A Delsarte–Yudin test of the axes through the 2-element subsets of 9 objects as a ground state of 1/r⁴ on ℝP⁷

N = 36 undirected axes in ℝ⁸ act as classical particles. Two at an angle θ have the distance r = sin θ. The energy E sums 1/r⁴ over all 630 pairs, and E₀ is its minimum. The candidate is the axes through the vectors in ℝ⁹ with 2 entries 7 and 7 entries −2, normalized, in the hyperplane of zero sum.

Bounds are rounded outwards (lower ones down, upper ones up). Unlike other decimals, differences from a bound (also as percentages) use its printed value.

Each has squared length 126. Moving j of the positive entries, in C(2, j) C(7, j) ways, lowers the dot product by 81j, so the inner product of the unit vectors is 1 − (9/14)j. For axes these inner products are squared.

With t = cos²θ, a pair has f(t) = 1/(1 − t)². The zonal polynomials of ℝP⁷ are P₁ = (8t − 1)/7, P₂ = (40t² − 20t + 1)/21, P₃ = (896t³ − 840t² + 180t − 5)/231, … Decimals are calculated from unrounded values, and then rounded.
t | partners n | f | P₁ | P₂ | P₃
4/49 | 21 | 2401/2025 | −17/343 | −293/16807 | 25679/1294139
25/196 | 14 | 38416/29241 | 1/343 | −1441/33614 | 68935/2588278
So E/N = ½ Σ n f = 21.64603. The candidate's structure factors S_k = 1 + Σ n P_k are S₁ = 0, S₂ = 81/2401, S₃ = 330849/184877, so it's a 1-design. Any configuration's S_k are sums of squares, and for h = Σ c_k P_k,
2E/N = 36c₀ − h(1) + Σ n (f − h) + Σ_(k≥1) c_k S_k.
A bound needs h ≤ f and c₁, c₂, … ≥ 0.

Interpolating f at its own 4/49, 4/49, 25/196, 25/196 gives Newton coefficients 2401/2025, 235298/91125, 4.517364, 6.963244, and h = 1.455843 + 4.503931 P₁ + 4.735699 P₂ + 1.795211 P₃. It proves E₀/N ≥ 19.959, and misses the candidate by (c₂S₂ + c₃S₃)/2 ≈ 1.69.

With S₁ = 0 the 35 partners have the mean t = 1/10, so Jensen's inequality suggests a tangent there. At t = 1/10, f = 100/81 and f′ = 2000/729, so the tangent is h = 950/729 + (1750/729) P₁. The slack f − h = (100/729)(t − 1/10)²(29 − 20t)/(1 − t)² is nonnegative on [0, 1). Hence E₀/N ≥ (36c₀ − h(1))/2 = (36 × 950/729 − 100/27)/2, and
21.6049 ≤ E₀/N ≤ 21.6461.

These bounds differ by 0.0412, which is 0.65% of the 6.35 saved over random positions. Of the slack, 38.4% comes from t = 4/49 and 61.6% from t = 25/196. The best of 100 numerical descents has the candidate's energy, to 0.01% of the gap, so its optimality is left open here.